Ground-state phase diagram of the Ising model on the Shastry–Sutherland lattice

The infinite Shastry–Sutherland lattice has sites (1,−2), (−2,−1), (2,1), (−1,2), repeated with periods (6,0) and (0,6), with metric R² = x² + y². Each site has a spin σ = ±1, and H = Σ J σᵢσⱼ + Σ Y σᵢσⱼσₖσₗ, counting each pair once, with couplings labelled by symmetry class. Y acts on every image of the rhombus (1,−2), (4,−1), (2,1), (5,2) (1/2 per site).

class | R² | example | pairs per site
1 | 8 | (4,−1) to (2,1) | 1/2
2 | 10 | (2,1) to (−1,2) | 2
4 | 32 | (1,−2) to (5,2) | 1/2

Bound the ground-state energy per site, E₀, for all real J₁, J₂, J₄ and Y.

With spatial averages C = ⟨σᵢσⱼ⟩ and U = ⟨σᵢσⱼσₖσₗ⟩, the energy per site is E = (1/2)J₁C₁ + 2J₂C₂ + (1/2)J₄C₄ + (1/2)YU. An inequality that holds in every state of a small cluster can be averaged over all the cluster's symmetry images. That makes it a linear constraint on these moments in any configuration, periodic or not. Below, a, b, c, … are the values on a cluster's sites, in order, and brackets give the classes of their pairs.

On the rhombus a (1,−2), b (4,−1), c (2,1), d (5,2), add these lines, whose means follow the arrows:
  −bc → −C₁
  −ad → −C₄
  abcd → U
Over 2⁴ states the least sum is −1, so L₁ = 1 − C₁ − C₄ + U ≥ 0.
On the sites of L₁, add:
  −bc → −C₁
  ad → C₄
  −abcd → −U
Over 2⁴ states the least sum is −1, so L₂ = 1 − C₁ + C₄ − U ≥ 0.
On the sites of L₁, add:
  bc → C₁
  −ad → −C₄
  −abcd → −U
Over 2⁴ states the least sum is −1, so L₃ = 1 + C₁ − C₄ − U ≥ 0.
On the rhombus a (1,−2), b (4,−1), c (2,1), d (5,2) [bc in class 1; ab, ac, bd, cd in 2; ad in 4; abcd in U], ⟨(1−a)(1+b)(1+c)(1−d) + (1+a)(1−b)(1−c)(1+d)⟩ = 2 + 2C₁ − 8C₂ + 2C₄ + 2U, so L₄ = 1 + C₁ − 4C₂ + C₄ + U ≥ 0.
On the sites of L₄, ⟨(1−a)(1−b)(1−c)(1−d) + (1+a)(1+b)(1+c)(1+d)⟩ = 2 + 2C₁ + 8C₂ + 2C₄ + 2U, so L₅ = 1 + C₁ + 4C₂ + C₄ + U ≥ 0.

These enclose a polytope with 5 vertices. As E is linear, its least value at a vertex bounds E₀ from below.

vertex | k with Lₖ = 0 | C₁ | C₂ | C₄ | U | E
I | 1, 2, 3, 4 | 1 | 1 | 1 | 1 | (J₁ + 4J₂ + J₄ + Y)/2
II | 1, 2, 3, 5 | 1 | −1 | 1 | 1 | (J₁ − 4J₂ + J₄ + Y)/2
III | 2, 3, 4, 5 | −1 | 0 | −1 | 1 | (Y − J₁ − J₄)/2
IV | 1, 2, 4, 5 | 1 | 0 | −1 | −1 | (J₁ − J₄ − Y)/2
V | 1, 3, 4, 5 | −1 | 0 | 1 | −1 | (J₄ − J₁ − Y)/2

Periodic structures realize these:
I: σ = +1 everywhere.
II: σ = −1 only where x ≡ 1 mod 2 (4-site cell).
III: σ = −1 only where x ≡ 1 mod 3 (4-site cell).
IV: σ = −1 only where y ≡ 1, 8, 10, 11 mod 12 (8-site cell).
V: σ = −1 only where y ≡ 0, 1 mod 4 (8-site cell).

As all 5 are realized, the bound is always exact. A realized vertex is a ground state wherever no adjacent vertex (in brackets) is lower, for example:
III: J₁ + 2J₂ + J₄ ≥ 0 (I), J₁ + J₄ ≥ 2J₂ (II), J₁ ≥ Y (IV), J₄ ≥ Y (V).
IV: 2J₂ + J₄ + Y ≥ 0 (I), J₄ + Y ≥ 2J₂ (II), Y ≥ J₁ (III), J₄ ≥ J₁ (V).
V: J₁ + 2J₂ + Y ≥ 0 (I), J₁ + Y ≥ 2J₂ (II), Y ≥ J₄ (III), J₁ ≥ J₄ (IV).

The last table starts from the box in which each moment has its own range, and admits the Lₖ by cluster size. It counts the region's vertices and those that a structure realizes. The searches whose results were kept took 0.05 s, with candidate clusters and inequalities already listed.

inequalities | vertices | realized | relative volume
none | 16 | 2 | 12.0
up to 4 sites | 5 | 5 | 1.00